Exactly solvable pieces for the spin-2 Heisenberg model on the square-octagon lattice with the diameters of its octagons, J = (1, 2/3, 1/2)

Spins 2 sit on the infinite square-octagon lattice with the diameters of its octagons. Its 2D cell has four sites (A1 to A4), and A4(0,−1) is A4 shifted by (0,−1) cells. Each cell's ten bonds form three symmetry classes:
class 1, J₁ = 1: A1–A2, A1–A3, A2–A4, A3–A4 (making squares)
class 2, J₂ = 2/3: A1–A4(0,−1), A2–A3(1,0) (making dimers)
class 3, J₃ = 1/2: A1–A4(1,−1), A1–A4(−1,−1), A2–A3(1,1), A2–A3(1,−1) (diameters, making chains)
H = Σ J Sᵢ·Sⱼ counts each bond once, with ħ = 1. Bound the ground-state energy per site, e.

Decimal bounds are rounded outwards (lower ones down, upper ones up). Gaps and percentages come from the printed numbers.

Let cₖ be the mean of ⟨S·S⟩ over class k. The classes have 1, 1/2 and 1 bonds per site, so e = c₁ + (1/3)c₂ + (1/2)c₃. An operator inequality on a small piece, averaged over its symmetry copies, constrains c₁, c₂ and c₃ in any state. Minimizing e under such constraints gives a lower bound. A piece's sites are numbered as listed, and a sum of spins shares its letter with its quantum number.

Single bonds allow −6 ≤ c₁, c₂, c₃ ≤ 4, so e ≥ −11, with the optimum c = (−6, −6, −6).

Stars.
(a) On the three-arm star {A1, A2, A3, A4(0,−1)}, K = S₂+S₃+S₄ and T = S₁+K give S₁·K = (1/2)T(T+1) − (1/2)K(K+1) − 3, with minimum −14 at (K, T) = (6, 4) (next −12 at (5, 3), then −10 at (4, 2)). Its bonds 1–2, 1–3 (class 1) and 1–4 (class 2) give 2c₁ + c₂ ≥ −14, which the last optimum's −18 violates.
(b) On the four-arm star {A1, A2, A3, A4(1,−1), A4(−1,−1)}, K = S₂+S₃+S₄+S₅ and T = S₁+K give S₁·K = (1/2)T(T+1) − (1/2)K(K+1) − 3, with minimum −18 at (K, T) = (8, 6) (next −16 at (7, 5), then −14 at (6, 4)). Its bonds 1–2, 1–3 (class 1) and 1–4, 1–5 (class 3) give 2c₁ + 2c₃ ≥ −18, which the last optimum's −24 violates.
(c) The four-arm star {A1, A2, A3, A4(0,−1), A4(1,−1)} has the levels of (b). Its bonds 1–2, 1–3 (class 1), 1–4 (class 2) and 1–5 (class 3) give 2c₁ + c₂ + c₃ ≥ −18, which the last optimum's −24 violates.
By (a), (b) and (c), e = (1/6)(2c₁ + c₂) + (1/6)(2c₁ + 2c₃) + (1/6)(2c₁ + c₂ + c₃) ≥ −7/3 − 3 − 3 = −25/3, now at c = (−5, −4, −4).

Complete multipartite pieces.
(d) On the square {A1, A4, A2, A3} (opposite corners first), K = S₁+S₂, L = S₃+S₄ and T = K+L give K·L = (1/2)T(T+1) − (1/2)L(L+1) − (1/2)K(K+1), with minimum −20 at (K, L, T) = (4, 4, 0) (next −19 at (4, 4, 1)). Its four bonds of class 1 give 4c₁ ≥ −20, which the last optimum's −20 just meets.
They gain nothing, as c = (−5, −4, −4) still satisfies all 3 inequalities kept for these pieces. The others are 2c₂ + 2c₃ ≥ −20, from equal weights on the square {A1, A1(1,0), A4(0,−1), A4(1,−1)} (opposite corners first); and 2c₁ + 2c₃ ≥ −20, from equal weights on the square {A1, A2(−1,−1), A3, A4(−1,−1)} (opposite corners first).

Trial states give upper bounds.
Put A2 and A3 down and A1 and A4 up, reversing with each step along the second axis. Then 4 of 4, 1 of 2 and 4 of 4 bonds are antiparallel, so c = (−4, 0, −4) and e ≤ −6.
On each antiparallel bond, with i up and j down, now apply exp(−2iθ SˣᵢSʸⱼ), and write s = sin θ, u = cos θ. These gates commute, and a partner of spin S shortens a site's mean spin by u^(2S). Summing 2S over a site's partners gives m = 20 (A1, A4) and 16 (A2, A3). With g = uᵐ⁻¹, a gated bond's ⟨S·S⟩ is multiplied by gᵢgⱼ + s(gᵢ + gⱼ), and any other's by u^(2S) for each partner that its ends don't share:
  c₁ = −4u³⁴ − 4su¹⁵ − 4su¹⁹
  c₂ = 2u³² − 2u³⁸ − 4su¹⁹
  c₃ = −2u³⁰ − 2u³⁸ − 4su¹⁵ − 4su¹⁹
At s = 0.06, c ≈ (−4.22764, −0.21160, −4.22773) and e ≤ −6.4120.
Or isolate the square {A1, A4, A2, A3}, repeated in every cell. Rotation-averaged ground states make all other bonds vanish. On {A1, A4, A2, A3}, the levels are those of (d). So e ≤ (−20)/4 = −5.

Each row keeps the pieces above it, except in the last column. Gaps run from the exact fractions above to the −6.4120 of the gated state, relative to its magnitude.
pieces added | inequalities kept for these pieces (the strongest for each left side) | e ≥ | gap | e ≥ from these and single bonds
single bonds | 6 | −11.0000 | 72% | −11.0000
stars | 13 | −8.3334 | 30% | −8.3334
complete multipartite pieces | 3 | −8.3334 | 30% | −9.1667
The last column also rests on:
  for complete multipartite pieces, e = (5/24)(4c₁) + (1/6)(2c₂ + 2c₃) + (1/12)(2c₁ + 2c₃) ≥ −25/6 − 10/3 − 5/3 = −55/6
Of the inequalities kept in all rows together, ten aren't printed above, as no bound in the table needs them.

So −8.3334 ≤ e ≤ −6.4120. The gated state leaves slack 5.3331 in (a), 1.0893 in (b) and 5.1054 in (c). Multiplied by 1/6, 1/6 and 1/6, that is 46.3%, 9.4% and 44.3% of the gap of 1.9214. With e ≤ −6.4120, single bonds and the lettered inequalities force −5.000 ≤ c₁ ≤ −1.412; c₂ ≤ 1.764; c₃ ≤ −0.157.

Varying J₂ alone needs no new inequality. The bound is then a broken line:
J₂ | optimal c | e ≥
0 to 1 | (−5, −4, −4) | −7 − 2J₂
1 to 2 | (−4, −6, −4) | −6 − 3J₂